Fermions at fillings 3/8, 4/9 and 3/4 of the lowest Landau level, with V₁ = 1, V₃ = 0.3, V₅ = 0.2 and V₇ = 0.2

Spin-polarized fermions on the infinite plane are confined to the lowest Landau level, with ν particles per flux quantum. A pair with relative angular momentum m costs Vₘ, with V₁ = 1, V₃ = 0.3, V₅ = 0.2 and V₇ = 0.2, and all others zero. We bound e, the least energy per particle, in this projected model.

Bounds are rounded outwards: lower ones down, and upper ones (the trial states' energies) up. Gaps and percentages come from the printed numbers.

The guiding centres Rⱼ have a structure factor s = ⟨|Σⱼ exp(ik·Rⱼ)|²⟩/N ≥ 0, averaged over angles and without the mean density's peak. Write x = k² and [f] = ∫s f exp(−x/2) dx. A particle has on average aₘ = 2ν − 2(−1)ᵐ + [Lₘ] ≥ 0 partners of relative angular momentum m, with Laguerre's Lₘ(x). The statistics make aₘ = 0 for even m. Pairs of holes can't be negative in number either, so aₘ ≥ 8 − 4/ν for odd m. With U = L₁ + 0.3L₃ + 0.2L₅ + 0.2L₇ = 17/10 − (43/10)x + (71/20)x² − (31/20)x³ + (1/3)x⁴ − (11/300)x⁵ + (7/3600)x⁶ − (1/25200)x⁷, e = ½ΣVₘaₘ = 1.7ν + 1.7 + [U]/2. Since s ≥ 0, any W ≤ U has [W] ≤ [U]. A certificate is a W whose moment the constraints bound from below. Interval arithmetic proves each inequality for all x > 0.

Those are the pair constraints. For three-fermion operators O, ⟨O†O + OO†⟩ ≥ 0 gives matrix conditions on the same unknowns. T2 is for a pair with odd m and a hole with angular momentum j about it, up to some m + j. Its diagonal is aₘ/4 + [ψ] ≥ 1, where ψ = 2(i!/(i + l)!) xˡ Lᵢ⁽ˡ⁾(x)² exp(−x/2), i = min(m, j) and l = |m − j|. T1 is for three particles, up to some total angular momentum, and starts with 3a₁ + a₃ ≥ 16 − 16/(3ν).

ν = 3/8. Use T2 for m = 5 and j = 3, with ψ = (1/10)x²(10 − 10x + (5/2)x² − (1/6)x³)² exp(−x/2). The optimum with pair constraints alone violates it, with a₅/4 + [ψ] = 0.504.
W = −0.899L₀ + 0.396L₁ − 0.523L₂ − 0.284L₄ + 0.0425L₅ − 0.124L₆ + 0.105L₇ − 0.044L₈ + 0.011L₁₀ + 0.005L₁₁ + 0.17ψ = −1.3145 + 1.7695x − 1.919x²/2 − 0.165x³/6 + 2.6235x⁴/24 − 4.1215x⁵/120 + 3.999x⁶/720 − 2.723x⁷/5040 + 1.276x⁸/40320 − 0.385x⁹/362880 + 0.066x¹⁰/3628800 − 0.005x¹¹/39916800 + 0.17ψ ≤ U

x | 0.5 | 1 | 1.4 | 2 | 3.4 | 5.1 | 7 | 10
U | 0.2635 | −0.3014 | −0.5176 | −0.8206 | −2.123 | −3.852 | −5.942 | −22.01
W | −0.5633 | −0.3959 | −0.5183 | −0.8452 | −2.124 | −3.853 | −6.437 | −23.55

So [W] = −4.653 + 2.629ν + 0.396a₁ + 0.105a₇ + 0.005a₁₁ + 0.17(a₅/4 + [ψ] − 1), and e ≥ 2.3375 − 1.8335625 = 0.5039375.

ν = 4/9. Use T2 for m = 1 and j = 5, with ψ = (1/60)x⁴(5 − x)² exp(−x/2). The optimum with pair constraints alone violates it, with a₁/4 + [ψ] = 0.502.
W = −1.653L₀ + 0.03875L₁ − 0.739L₂ − 0.284L₄ − 0.087L₆ + 0.2L₇ + 0.155ψ = −2.52425 + 1.69725x + 0.452x²/2 − 4.124x³/6 + 5.411x⁴/24 − 3.678x⁵/120 + 1.313x⁶/720 − 0.2x⁷/5040 + 0.155ψ ≤ U

x | 0.5 | 1 | 2.4 | 4 | 5.4 | 7 | 10 | 17.6
U | 0.263 | −0.301 | −1.106 | −2.799 | −4.097 | −5.942 | −22.01 | −327
W | −1.689 | −1.067 | −1.106 | −2.868 | −4.098 | −6.519 | −29.56 | −328

So [W] = −5.8485 + 5.0485ν + 0.2a₇ + 0.155(a₁/4 + [ψ] − 1), and e ≥ 221/90 − 12977/7200 = 4703/7200.

ν = 3/4.
W = −1.01L₀ + 0.38L₁ − 0.47L₂ − 0.21L₄ + 0.1L₅ − 0.06L₆ + 0.2L₇ = −1.07 − 0.14x + 2.57x²/2 − 5.96x³/6 + 6.39x⁴/24 − 3.94x⁵/120 + 1.34x⁶/720 − 0.2x⁷/5040 ≤ U

x | 0.5 | 1 | 1.9 | 4 | 6.6 | 10 | 15.5
U | 0.263 | −0.301 | −0.762 | −2.799 | −5.290 | −22.01 | −114
W | −0.927 | −0.683 | −0.770 | −3.132 | −5.398 | −23.85 | −121

So [W] = −173/120 + 0.38(a₁ − 8/3) + 0.1(a₅ − 8/3) + 0.2(a₇ − 8/3), and e ≥ 2.975 − 173/240 = 541/240.

Upper bounds come from Hartree–Fock states. Uniform occupation gives 2νΣVₘ, and each density wave adds its direct energy less its exchange. Laughlin's 1/p state has aₘ = 0 for m < p, so its energy is at most the largest that the constraints then allow. Three crystals that converged poorly, and one with nearly the same aₘ as another, are left out.

State | ν = 3/8 | ν = 4/9 | ν = 3/4
uniform occupation | 1.275 | 1.512 | 2.550
stripes | 0.907 (period 3.4) | 1.164 (period 3.4) | 2.433 (period 3.6)
triangular Wigner crystal | 0.848 | 1.098 | 2.411 (of holes)
triangular crystal of 2-particle bubbles | 0.985 | 1.237 | 2.471 (of holes)
triangular crystal of 3-particle bubbles | 1.078 | 1.282 | –
domains of Laughlin's 1/3 and 2/3 | 1.124 | 1.480 | –

Optimized lower bounds follow, first from the pair constraints up to a given m, and last with one group of them left out.

Constraints | ν = 3/8 | ν = 4/9 | ν = 3/4 | Time
m ≤ 7 | 0.379 | 0.640 | 2.266 | 0.04 s
m ≤ 11 | 0.469 | 0.669 | 2.310 | 0.06 s
m ≤ 15 | 0.472 | 0.669 | 2.314 | 0.08 s
m ≤ 19 | 0.479 | 0.673 | 2.316 | 0.1 s
pairs and T1 to 15 | 0.490 | 0.791 | 2.316 | 0.2 s
pairs and T2 to 4 | 0.479 | 0.673 | 2.316 | 0.2 s
pairs and T2 to 10 | 0.521 | 0.833 | 2.322 | 0.6 s
pairs and T1 to 15 and T2 to 16 | 0.572 | 0.880 | 2.333 | 1.6 s
m ≤ 19 without aₘ ≥ 0 | 0.240 | 0.591 | 2.316 | –
m ≤ 19 without hole pairs | – | – | 2.136 | –

With gaps relative to the best trial energy:
At ν = 3/8, 0.572 ≤ e ≤ 0.848 (33%); T1 and T2 close 25% of the gap that pairs leave.
At ν = 4/9, 0.880 ≤ e ≤ 1.098 (20%); T1 and T2 close 49% of the gap that pairs leave.
At ν = 3/4, 2.333 ≤ e ≤ 2.411 (3.2%); T1 and T2 close 18% of the gap that pairs leave.

The first amplitudes at the relaxations' optima are uncertified, and 0 means under 0.0005.

m | 1 | 3 | 5 | 7
ν = 3/8: aₘ with pair constraints | 0 | 3.20 | 0 | 0
with T1 and T2 | 0 | 3.11 | 0.99 | 0.07
in the best trial state | 0.46 | 1.80 | 2.13 | 1.34
ν = 4/9: aₘ with pair constraints | 0 | 4.49 | 0 | 0
with T1 and T2 | 0.40 | 3.23 | 1.43 | 0.55
in the best trial state | 0.83 | 2.32 | 2.05 | 1.29
ν = 3/4: aₘ with pair constraints | 2.67 | 3.00 | 2.67 | 2.67
with T1 and T2 | 2.67 | 3.11 | 2.67 | 2.67
in the best trial state | 2.69 | 2.85 | 3.14 | 3.26